Gap of an XYZ ferromagnet at its factorizing field on the stack of kagome layers

Spins ½ sit on the stack of kagome layers (each site has 4 in-plane bonds and 2 interlayer bonds). H sums a term h over the bonds: P + 3Q on in-plane bonds and P + Q on interlayer bonds, where P projects on |↑↑⟩ − 2|↓↓⟩ and Q on the singlet. Bound the least nonzero level Δ in the limit of large tori.

All bounds are rounded outwards (lower ones down, upper ones up). The percentage width comes from the printed bounds.

In Pauli matrices, h = 1 − (19/20)XX′ − (11/20)YY′ − (1/2)ZZ′ − (3/20)(Z + Z′) on in-plane bonds and h = 1/2 − (9/20)XX′ − (1/20)YY′ − (3/20)(Z + Z′) on interlayer bonds. The two uniform products of |↑⟩ ± (√2/2)|↓⟩ have zero energy, and overlap by 1/3 per site.

Upper bounds. Call one ground state's spin 0 and the orthogonal spin 1. Then h on in-plane bonds gives 01 the energy 19/10 and 11 the energy 1/5, with amplitude −11/10 for 01 ↔ 10 and −√2/5 for 01 ↔ 11; h on interlayer bonds gives 01 the energy 9/10 and 11 the energy 1/5, with amplitude −1/10 for 01 ↔ 10 and −√2/5 for 01 ↔ 11. Waves of a few flips become orthogonal to both ground states on large tori. One flip spread evenly over all sites costs 4 × 4/5 + 2 × 4/5 = 24/5. The normalized uniform waves of one flip, two on in-plane bonds and two on interlayer bonds have the matrix [[24/5,−4/5,−2√2/5], [−4/5,13,0], [−2√2/5,0,86/5]], whose lowest level gives Δ ≤ 4.70. Bloch waves of all configurations within 1, 2, 3 moves of one flip (12, 80, 611 per cell, 0.1 s) give 4.70, 4.69, 4.68, and 98.2% of the best one's weight is on single flips. Allowing up to 4 moves gains nothing in the first 3 digits.

Lower bounds come from H² ≥ γH. In H², products of disjoint bonds are ≥ 0, and adjacent ones obey {h,h′} ≥ −c(h + h′), with c set by the worse parity sector of three spins:
in-plane then in-plane, on ↓↑↑, ↑↓↑, ↑↑↓, ↓↓↓: h + h′ = [[17,−15,0,−4], [−15,30,−15,0], [0,−15,17,−4], [−4,0,−4,16]]/10, {h,h′} = [[60,−255,241,−92], [−255,450,−255,120], [241,−255,60,−92], [−92,120,−92,128]]/100, c = 181/170
in-plane then interlayer, on ↓↑↑, ↑↓↑, ↑↑↓, ↓↓↓: h + h′ = [[17,−15,0,−4], [−15,20,−5,0], [0,−5,7,−4], [−4,0,−4,16]]/10, {h,h′} = [[60,−105,91,−92], [−105,150,−85,80], [91,−85,20,−52], [−92,80,−52,128]]/100, c = 0.5162 ≤ 0.517
interlayer then interlayer, on ↑↑↑, ↓↓↑, ↓↑↓, ↑↓↓: h + h′ = [[4,−4,0,−4], [−4,13,−5,0], [0,−5,10,−5], [−4,0,−5,13]]/10, {h,h′} = [[8,−28,40,−28], [−28,80,−65,41], [40,−65,50,−65], [−28,41,−65,80]]/100, c = 3/10
Also h ≤ h² ≤ 3h on in-plane bonds and h² = h on interlayer bonds. So the weakest bonds, the in-plane ones, are left with γ = 1 − 6 × 181/170 − 4 × 0.517 ≈ −7.5, which proves nothing.

Knabe's argument squares the star of bonds at each site, which counts each adjacent pair once and each h² twice. The star of 6 has gap ≥ 0.865. Then the weakest bonds, the in-plane ones, are left with γ = 0.865 + 0.865 − 3 ≈ −1.3, which proves nothing.
The triangles of bonds have gap 7/5. Square each instead, correct the count of h², and pay c for the adjacent pairs left over. Then the weakest bonds, the in-plane ones, are left with γ = 1 × 7/5 − 4 × 181/170 − 4 × 0.517 ≈ −4.9, which proves nothing.

A semidefinite program instead splits H² − γH, sharing out its nearby products and each P and Q among clusters so that every cluster's operator is ≥ 0:
clusters added | shapes so far | unknown weights | Δ ≥ | seconds
three connected sites | 4 | 10 | fails (≈ −2.5) | 0.01
a site with its neighbours and all their mutual bonds | 5 | 24 | 0.741 | 0.1
loops of 3, 4 and 6 sites | 7 | 36 | 2.14 | 0.2
all connected sets of 4 | 19 | 122 | 2.17 | 0.3
all connected sets of 5 | 64 | 701 | 2.97 | 2
two loops with a common bond, up to 7 sites | 68 | 765 | 3.98 | 2
Without the products of disjoint bonds, the last row would give 0.722.

So 3.98 ≤ Δ ≤ 4.68, a width of 15% of the upper bound.